Closing an energy window from both sides: the valence electrons of BF⁻ at 1.65 Å

BF⁻, with its nuclei 1.65 Å apart along z. We keep 11 electrons in 8 atom-centred combinations of ROHF/cc-pVDZ orbitals of the doublet, and freeze the other 4. They are 1 = sp(F), 2 = sp(B→F), 3 = sp(F→B), 4 = px(F), 5 = py(F), 6 = s(B), 7 = px(B), 8 = py(B).

H = Σ h_pq E_pq + ½ Σ (pq|rs)(E_pq E_rs − δ_qr E_ps), where E_pq = a_p†a_q + b_p†b_q, and a and b annihilate up and down electrons. Our bounds are for this finite model, defined by these rounded integrals, with h_pq = h_qp, (pq|rs) = (qp|rs) = (rs|pq) and all others zero. Repulsion integrals under 5 were replaced by their mean field. All energies are in millihartree.
h11 = −6907, h22 = −3706, h33 = −7073, h44 = −6461, h55 = −6446, h66 = −3037, h77 = −2920, h88 = −3123, h12 = −229, h13 = −458, h16 = −24, h23 = −333, h26 = −483, h36 = 79, h47 = −23, h58 = 24
(11|11) = 1008, (11|22) = 321, (11|33) = 753, (11|44) = 834, (11|55) = 831, (11|66) = 223, (11|77) = 240, (11|88) = 254, (22|22) = 535, (22|33) = 439, (22|44) = 363, (22|55) = 364, (22|66) = 422, (22|77) = 404, (22|88) = 451, (33|33) = 1119, (33|44) = 854, (33|55) = 852, (33|66) = 281, (33|77) = 299, (33|88) = 324, (44|44) = 887, (44|55) = 797, (44|66) = 246, (44|77) = 267, (44|88) = 280, (55|55) = 882, (55|66) = 247, (55|77) = 263, (55|88) = 285, (66|66) = 459, (66|77) = 402, (66|88) = 439, (77|77) = 404, (77|88) = 394, (88|88) = 485
(12|12) = 10, (13|13) = 39, (14|14) = 131, (15|15) = 131, (23|23) = 14, (24|24) = 6, (25|25) = 6, (26|26) = 59, (27|27) = 28, (28|28) = 35, (34|34) = 89, (35|35) = 89, (45|45) = 44, (67|67) = 82, (68|68) = 89, (78|78) = 22
(11|12) = 49, (11|13) = −42, (11|16) = 15, (11|23) = −13, (11|26) = 49, (11|36) = −25, (11|47) = −14, (11|58) = −17, (22|12) = −34, (22|13) = 20, (22|16) = −12, (22|23) = 24, (22|26) = 42, (22|36) = 6, (22|47) = 5, (33|12) = 7, (33|13) = 68, (33|23) = 11, (33|26) = 71, (33|36) = −30, (33|58) = −9, (44|12) = 26, (44|13) = 36, (44|16) = 5, (44|26) = 57, (44|36) = −25, (44|47) = −9, (44|58) = −12, (55|12) = 26, (55|13) = 36, (55|16) = 5, (55|26) = 57, (55|36) = −24, (55|47) = −8, (55|58) = −14, (66|12) = −25, (66|13) = 12, (66|16) = −6, (66|26) = −31, (66|36) = 11, (66|58) = −8, (77|12) = −23, (77|13) = 12, (77|16) = −8, (77|23) = 5, (77|26) = 10, (88|12) = −28, (88|13) = 14, (88|16) = −10, (88|23) = 6, (88|26) = 15, (88|36) = 5, (88|58) = −5
(12|13) = −9, (14|17) = −7, (14|24) = 12, (14|27) = 8, (14|34) = 62, (14|67) = 8, (15|18) = −7, (15|25) = 12, (15|28) = 8, (15|35) = 61, (15|68) = 8, (16|26) = −5, (18|28) = −5, (18|68) = −5, (23|26) = 14, (24|27) = 7, (24|34) = 7, (24|67) = 9, (25|28) = 8, (25|35) = 7, (25|68) = 9, (26|36) = −8, (26|47) = 5, (26|58) = 5, (27|34) = 11, (27|67) = 20, (28|35) = 12, (28|68) = 25, (34|67) = 9, (35|68) = 10

We want a narrow window on the energy E of the lowest doublet. Is the lower bound or the trial state more at fault? The variational 2-RDM (two-electron reduced density matrix) lower bound, or bootstrap, is a semidefinite program. Its unknowns are the one- and two-body moments (expectation values), and it minimizes ⟨H⟩ under conditions that the true state meets. The moments that it finds, the minimizer, need not be those of any state. They can be taken real, and averaged over spin rotations and the changes of orbitals' signs that leave H unchanged. For an open shell, averaging over rotations makes the program smaller but the bound weaker. We start with the sum rules ⟨N⟩ = 11, ⟨E_pq N⟩ = 11⟨E_pq⟩ and ⟨S²⟩ = ¾, and with ⟨O†O⟩ ≥ 0 for every O that removes two electrons (the P condition), adds two (Q) or moves one (G). At each step we try further conditions, going on to larger ones, up to a limit, if none gains much. We shortlist them by their results, and from that list keep the cheapest that gains at least half as much as the best. We then try some larger trial states, and take the smallest that would gain more than that condition did. As if full CI were out of reach, we allow at most 856 coefficients.

For orbital 1, say, α1 = a1†a1, β1 = b1†b1, α1′ = 1 − α1, n1 = E11, m1 = 2 − n1, S1 is its spin, and z1, s1 and d1 project on zero, single and double occupation. A configuration lists the number of electrons in each orbital. The upper bound comes from a cheap configuration-interaction (CI) trial state, here CI with a fixed number of electrons in each group of orbitals (2 in {1}, 2 in {2,3}, 3 in {4,7}, 2 in {5}, 2 in {6,8}), at −33316.990. Its main configurations, with their weights rounded down, are 20222210 58.4%, 21122210 32.9%, 20212220 3.0%, 20222012 1.8%, 22022210 1.8%, 21122012 1.0%. We pair the orbitals whose charges are most anticorrelated in the minimizer, and later add configurations in order of their gains in perturbation theory. Numbers are computed in floating point unless they are called proved. Proved bounds are rounded outwards. Unproved energies and gains can be off by 1 in their last digit, as we round them so that they add up. Working uses the printed numbers, an expectation value given without working uses the unrounded moments, and a 0 may be a small number rounded.

Step 1. P, Q and G give −33362.559, which leaves a gap of 45.569. We show a few of the moments, rounded, in units of 10⁻⁴. We mostly pick ones that differ a lot from the trial state's, or that a test below depends on.
moment | meaning | trial state | minimizer
m5 | holes in py(F) | 0 | 888
z6 | s(B) empty | 305 | 358
S5·S8 | spin correlation of py(F) and py(B) | 0 | −615
S6·S7 | spin correlation of s(B) and px(B) | 0 | 57
E26 | an electron from s(B) to sp(B→F) | 0 | 219
E85 | an electron from py(F) to py(B) | 0 | 3762
E76E27 | electrons from s(B) to px(B) and from px(B) to sp(B→F) | 0 | −1318
Against the trial state, the minimizer changes the terms of H that move no electrons by +19.67. Among the others, it saves most on moving an electron from py(F) to py(B) (−55.31).

Erdahl's T1 condition is ⟨O†O + OO†⟩ ≥ 0 for any sum O of products of three annihilators. The three-body terms cancel. T2 is like T1, but for products of a creator followed by two annihilators. The negative eigenvalues of the whole T1 matrix, over spin orbitals, add up to −1544 in those units, with most weight on products of the orbitals 678 (28%), 237 (10%), 268 (6%) and 236 (6%). Those of T2 add up to −7450, led by 6†67 (6%), 8†78 (4%), 7†68 (4%) and 7†23 (4%).

To find the numbered tests, we scan thousands of simple inequalities at the minimizer, and pick a few that it breaks, favouring short ones with a large estimated gain.

(1) This tests the amplitude for moving an electron from s(B) to sp(B→F) with the T2 operators u = b6†a6b7, v = b2†a6b7 and w = b6†b2a7, writing (u,v) for ⟨u†v + vu†⟩.
(u,u) = ⟨α6β6′β7 + α6′β6β7′⟩ = ⟨α6′ − α6′β6′ − α6′β7 + β6′β7⟩ = 370 − 358 − 224 + 186 = −26, which is already impossible
(v,v) = ⟨β2′α6β7 + β2α6′β7′⟩ = ⟨β7 + β2α6′ − β2β7 − α6′β7⟩ = 5162 + 140 − 1082 − 224 = 3996
(w,w) = ⟨β2β6′α7 + β2′β6α7′⟩ = ⟨1 − β2 − β6′ − α7 + β2β6′ + β2α7 + β6′α7⟩ = 10000 − 1951 − 370 − 5162 + 140 + 922 + 224 = 3803
(u,v) = ⟨b2†b6α6′ − b2†b6β7⟩ = 2 − 269 = −267
(u,w) = ⟨−a7†b2†b7a6⟩ = 390
(v,w) = 0
For O = 11u + v − w, (O,O) = 121(−26) + 3996 + 3803 + 22(−267) − 22(390) − 2(0) = −9801, which is impossible. The trial state gives 7837.

(2) The spin of px(B) can couple to s(B) only while that holds one electron, and S6·S7 is −¾ in a singlet and ¼ in a triplet. So S6·S7 ≤ ¼ s6.
⟨¼ s6 − S6·S7⟩ = ¼(23) − 57 ≈ −51, which is impossible. The trial state gives 0.

Braces limit O to some orbitals. Three sets in braces give the orbitals for each of O's three factors. We can ask that a few orbitals have a positive reduced density matrix, with only the electron numbers and spins that the other orbitals can complete. Its higher moments are new unknowns, shared with any other condition on those orbitals.
A condition's cost is its number of Lagrange multipliers: one for an equation or inequality, and r(r + 1)/2 for each spin block with r rows, which makes 6304 for P, Q and G. Its least eigenvalue is that of its matrix at the current minimizer, in the moments' units, with a row for each distinct product of operators. Its gain is the rise in the bound when we add it and solve again. A density matrix has a row for each allowed state. Higher moments are chosen to make the least eigenvalue as large as possible, even where kept conditions share them.
To search for good orbitals for a type of condition, we estimate the gains of many choices, solve with up to three of the most promising, and list the best. Other candidates may just take the orbitals of a numbered test. In all we solve with 8 conditions, and list 5.
condition | cost | least eigenvalue | gain
T2 on {2,6}†{7}{2,6} | 46 | −204 | 1.565
(2) for every choice of orbitals | 56 | – | 0.105
density matrix of {2,6,7} | 104 | −18 | 1.729
T1 on {2,3,6,8} | 220 | −65 | 0.983
T2 on {2,6,7} | 423 | −212 | 1.584
We keep T2 on {2,6}†{7}{2,6}, and the gap falls to 44.004.

We can also lower the upper bound. The trial state has 34 coefficients, one for each spin-adapted configuration, and we try some with more.
trial state | coefficients | fall in energy
CI with at most one singly occupied orbital | 168 | −251.243
multireference CISD (up to two electrons moved from 20222210 or 21122210) | 384 | 36.346
multireference CISD (up to two electrons moved from 20222210, 21122210 or 20212220) | 443 | 37.048
CI with at most three singly occupied orbitals | 728 | 21.183
We move to multireference CISD (up to two electrons moved from 20222210 or 21122210), at −33353.336, and the gap falls to 7.658.

Step 2.
moment | meaning | trial state | minimizer
z6 | s(B) empty | 213 | 318
m6n8 | holes in s(B) times electrons in py(B) | 787 | 1199
S2·S7 | spin correlation of sp(B→F) and px(B) | 56 | 311
S3·S7 | spin correlation of sp(F→B) and px(B) | −58 | −397
E86² | a pair from s(B) to py(B) | −2550 | −3034

The negative eigenvalues of T1 add up to −1493, led by 678 (22%), 236 (7%), 268 (6%) and 237 (5%). Those of T2 add up to −5788, led by 8†78 (4%), 7†23 (4%), 6†23 (3%) and 2†27 (3%).

(3) X = β7 + α8 − α5′ − β6′ takes integer values, so X(X − 1) ≥ 0.
⟨½X(X − 1)⟩ = ⟨α5′ + β6′ + α5′β6′ − α5′β7 − α5′α8 − β6′β7 − β6′α8 + β7α8⟩ = 449 + 347 + 34 − 195 − 447 − 223 − 303 + 303 = −35, which is impossible. The trial state gives 17.5. Mixing in 35/52.5 ≈ 67% of the trial state would repair it, so alone it can close at most that much of the gap.

(4) While s(B) holds one electron, the other orbitals have spin 0 or 1, to make ½ in all. Then S6·S = ½(S² + S6² − (S − S6)²) is ¾ or −¼. So S6·S ≥ −¼ s6.
⟨S6·S⟩ = ⟨¾ s6 + S1·S6 + S2·S6 + S3·S6 + S4·S6 + S5·S6 + S6·S7 + S6·S8⟩ = ¾(58) + (−4) + (−5) + (−21) + (−12) + (−22) + (−40) + 11 = −49.5
⟨¼ s6 + S6·S⟩ = ¼(58) + (−49.5) = −35, which is impossible. The trial state gives 11.4. So alone it can close at most 35/46.4 ≈ 75% of the gap.

Doublet or quartet limits O to that spin.
We solve with 9 conditions, and list 7.
condition | cost | least eigenvalue | gain
(3) alone | 1 | – | 0.050
(4) alone | 1 | – | 0.074
(4) for every choice of orbitals | 8 | – | 0.078
density matrix of {2,6,7} | 104 | −1.0 | 0.164
T2 on {2,3,6}†{2,3}{2,3,6} | 345 | −43 | 0.673
doublet T2 on {1,2,3,6}†{2,3,6}{2,3,6} | 666 | −52 | 0.648
density matrix of {2,3,6,7} | 847 | −1.9 | 2.616
We keep the density matrix of {2,3,6,7}, and the gap falls to 5.042.

trial state | coefficients | fall in energy
the same CI with 22022012, 20212022 and 22221011 added | 388 | 1.929
the same CI with 22022012, 20212022, 22221011, 22212020, 12122012, 21112022, 21211121 and 11222012 added | 400 | 2.474
multireference CISD (up to two electrons moved from 20222210, 21122210 or 20221211) | 499 | 0.557
CISDT (up to three electrons moved from 20222210) | 608 | 1.219
The condition gained more, so the trial state stays.

Step 3.
moment | meaning | trial state | minimizer
d8 | py(B) doubly occupied | 199 | 282
m5n8 | holes in py(F) times electrons in py(B) | 863 | 1011
S5·S7 | spin correlation of py(F) and px(B) | −42 | −214
S7·S8 | spin correlation of px(B) and py(B) | 39 | 262
E86² | a pair from s(B) to py(B) | −2550 | −2985
Against the trial state, the minimizer changes the terms of H that move no electrons by +7.12. Among the others, it saves most on moving a pair from s(B) to py(B) (−3.87), then a pair from s(B) to sp(B→F) (−1.86), then an electron from sp(F) to sp(F→B) (−1.78).

The negative eigenvalues of T1 add up to −618, led by 678 (34%), 588 (9%), 268 (8%) and 258 (5%). Those of T2 add up to −3366, led by 8†78 (8%), 7†68 (5%), 6†58 (5%) and 6†25 (4%).

(5) This tests the amplitude for moving a pair from s(B) to py(B) with the T2 operators u = b6†a5a8, v = b5†a6a8 and w = b8†a5a6.
(u,u) = ⟨α5β6′α8 + α5′β6α8′⟩ = ⟨α5′ − α5′β6′ − α5′α8 + β6′α8⟩ = 463 − 47 − 461 + 278 = 233
(v,v) = ⟨β5′α6α8 + β5α6′α8′⟩ = ⟨α6′ − β5′α6′ + β5′α8 − α6′α8⟩ = 312 − 47 + 44 − 276 = 33
(w,w) = ⟨α5α6β8′ + α5′α6′β8⟩ = ⟨1 − α5′ − α6′ − β8 + α5′α6′ + α5′β8 + α6′β8⟩ = 10000 − 463 − 312 − 723 + 29 + 44 + 278 = 8853
(u,v) = ⟨−a6†b6†b5a5⟩ = 22
(u,w) = ⟨−a8†b8†b6a6⟩ = 1492
(v,w) = ⟨a8†b8†b5a5⟩ = 176
For O = 6u + v − w, (O,O) = 36(233) + 33 + 8853 + 12(22) − 12(1492) − 2(176) = −718, which is impossible. The trial state gives 617.

(6) W = 3 S5·S8 − 5 S7·S8 vanishes unless py(B) has an unpaired electron. If only orbital 5 has one too, W ≥ −9/4, and if only 7 has, W ≥ −5/4. If both have, W is −½ in the quartet and −3 or 4 in the doublets. So W ≥ −3 s8.
⟨3 s8 + 3 S5·S8 − 5 S7·S8⟩ = 3(882) + 3(−626) − 5(262) = −542, which is impossible. The trial state gives 454.

We solve with 21 conditions, and list 9. From a long list like this one we also drop some at random, but never the best of all.
condition | cost | least eigenvalue | gain
density matrix of {5,7,8} | 104 | −13 | 0.192
(5) for every choice of orbitals | 336 | – | 0.069
(6) for every choice of orbitals | 336 | – | 0.058
T2 on {2,3,6}†{2,3}{2,3,6} | 345 | 5.1 | 0.000
density matrix of {2,5,6,8} | 847 | −1.1 | 0.511
doublet T2 on {2,3,6,7,8}†{5,6,8}{5,6,8} | 1035 | −78 | 0.260
density matrices of {2,5,6,8} and {5,6,7,8} | 1694 | −3.8 | 0.790
T1 on {2,3,5,6,7,8} | 2695 | −105 | 0.601
T1 on {1,2,3,5,6,7,8} | 6958 | −105 | 0.805
The last addition has cut the gain of T2 on {2,3,6}†{2,3}{2,3,6} from 0.673 to 0.000. We keep the density matrix of {2,5,6,8}, and the gap falls to 4.531.

trial state | coefficients | fall in energy
the same CI with 22022012, 20212022 and 22221011 added | 388 | 1.929
the same CI with 22022012, 20212022, 22221011, 22212020, 12122012, 21112022, 21211121 and 11222012 added | 400 | 2.474
multireference CISD (up to two electrons moved from 20222210, 21122210 or 20221211) | 499 | 0.557
CISDT (up to three electrons moved from 20222210) | 608 | 1.219
We move to the same CI with 22022012, 20212022 and 22221011 added, at −33355.265, and the gap falls to 2.602.

Step 4.
moment | meaning | trial state | minimizer
n2m5 | electrons in sp(B→F) times holes in py(F) | 182 | 211
n2m6 | electrons in sp(B→F) times holes in s(B) | 333 | 391
S5·S7 | spin correlation of py(F) and px(B) | −43 | −171
S7·S8 | spin correlation of px(B) and py(B) | 40 | 236
E31 | an electron from sp(F) to sp(F→B) | 96 | 123

The negative eigenvalues of T1 add up to −493, led by 678 (47%), 478 (7%), 236 (7%) and 588 (4%). Those of T2 add up to −1949, led by 8†78 (14%), 7†68 (6%), 8†23 (4%) and 2†78 (3%).

(7) X = α1′ + α3′ + α5′ + α6′ − α2 takes integer values, so X(X − 1) ≥ 0.
⟨½X(X − 1)⟩ = ⟨α2 − α1′α2 + α1′α3′ + α1′α5′ + α1′α6′ − α2α3′ − α2α5′ − α2α6′ + α3′α5′ + α3′α6′ + α5′α6′⟩ = 1914 − 13 + 0 + 1 + 1 − 1854 − 60 − 100 + 44 + 48 + 9 = −10, which is impossible. The trial state gives 6.6. So alone it can close at most 10/16.6 ≈ 60% of the gap.

Three-positivity is ⟨O†O⟩ ≥ 0 for every O with terms of degree one and three, with the three-body moments as new unknowns.
We solve with 13 conditions, and list 9.
condition | cost | least eigenvalue | gain
(7) alone | 1 | – | 0.049
doublet T2 on {5,8}†{4,7}{5,8} | 136 | −146 | 0.163
density matrix of {5,6,7,8} | 847 | −4.0 | 0.279
three-positivity on {5,7,8} | 1094 | −83 | 0.168
T1 on {1,2,3,5,6,7,8} | 6958 | −117 | 0.418
T2 on {4,5,6,7,8} | 9150 | −152 | 0.176
all of T1 | 15792 | −122 | 0.524
quartet T2 | 25200 | −22 | 0.530
doublet T2 on {2,3,4,5,6,7,8}†{2,6,7,8}{2,3,5,6,7,8} | 25200 | −144 | 0.417
We keep the density matrix of {5,6,7,8}, and the gap falls to 2.323.

trial state | coefficients | fall in energy
the same CI with 21112022, 22212020 and 21211121 added | 396 | 0.486
the same CI with 21112022, 22212020, 21211121, 11222012, 12122012, 11212022, 21220112 and 11211221 added | 409 | 0.589
We move to the same CI with 21112022, 22212020 and 21211121 added, at −33355.751, and the gap falls to 1.837.

Step 5.
moment | meaning | trial state | minimizer
n8 | electrons in py(B) | 1352 | 1467
m4n8 | holes in px(F) times electrons in py(B) | 28 | 115
S7·S8 | spin correlation of px(B) and py(B) | 40 | 80
E26 | an electron from s(B) to sp(B→F) | 298 | 297
E31 | an electron from sp(F) to sp(F→B) | 95 | 121
Against the trial state, the minimizer changes the terms of H that move no electrons by +2.76. Among the others, it saves most on moving an electron from sp(F) to sp(F→B) (−1.92), then an electron from s(B) to sp(B→F) (−0.79).

The negative eigenvalues of T1 add up to −188, led by 236 (14%), 678 (14%), 488 (7%) and 588 (7%). Those of T2 add up to −966, led by 8†23 (5%), 6†48 (4%), 6†68 (3%) and 2†26 (3%).

We solve with 7 conditions, and list 5.
condition | cost | least eigenvalue | gain
density matrix of {1,2,3,6} | 847 | −0.12 | 0.256
three-positivity on {1,2,3,6} | 5732 | −1.3 | 0.195
all of T1 | 15792 | −22 | 0.298
quartet T2 | 25200 | −13 | 0.305
T2 on {1,2,3,4,6,7}†{2,3,6,7,8}{2,3,5,6,7,8} | 26250 | −16 | 0.171
We keep the density matrix of {1,2,3,6}, and the gap falls to 1.581.

trial state | coefficients | fall in energy
the same CI with 11222012, 12122012 and 11211221 added | 405 | 0.077
the same CI with 11222012, 12122012, 11211221, 21220112, 22012022, 11220212, 12221111 and 11212022 added | 417 | 0.140
The condition gained more, so the trial state stays.

We stop here, at our limit of five steps.

T2′ extends T2 by letting each of its two squares add its own single annihilators, on any of the same orbitals, to O.
These five additions cost 3434. Leaving out each addition in turn would lose 0.000, 1.172, 0.381, 0.246 and 0.256. So T2 on {2,6}†{7}{2,6} could now be dropped. For comparison, with the last trial state, P, Q and G would leave 2.885 with all of T1 at a cost of 15792, or 0.469 with all of T2′ at a cost of 164856.

For the member of the multiplet with Sz = S, which S₊ annihilates, instead of the average over rotations, P, Q and G alone would cost 18200 and leave an energy gap of 2.919.

For the conditions that we kept, the Lagrange multipliers write H as a constant plus terms with nonnegative expectation values (a sum-of-squares certificate, too long to print). Rounding them and the trial state, checking in exact arithmetic and rounding the result outwards proves −33357.332 ≤ E ≤ −33355.751.
Evaluating the certificate in the trial state shows where the remaining gap is, rounded so as to add up: 0.054 in P, 0.462 in Q, 0.559 in G, 0.207 in the density matrix of {2,3,6,7}, 0.125 in the density matrix of {2,5,6,8}, 0.064 in the density matrix of {5,6,7,8} and 0.110 in the density matrix of {1,2,3,6}. The other condition has under 0.001. Full CI, which is affordable here, gives −33355.971, so 0.220 of the gap is the trial state's own error.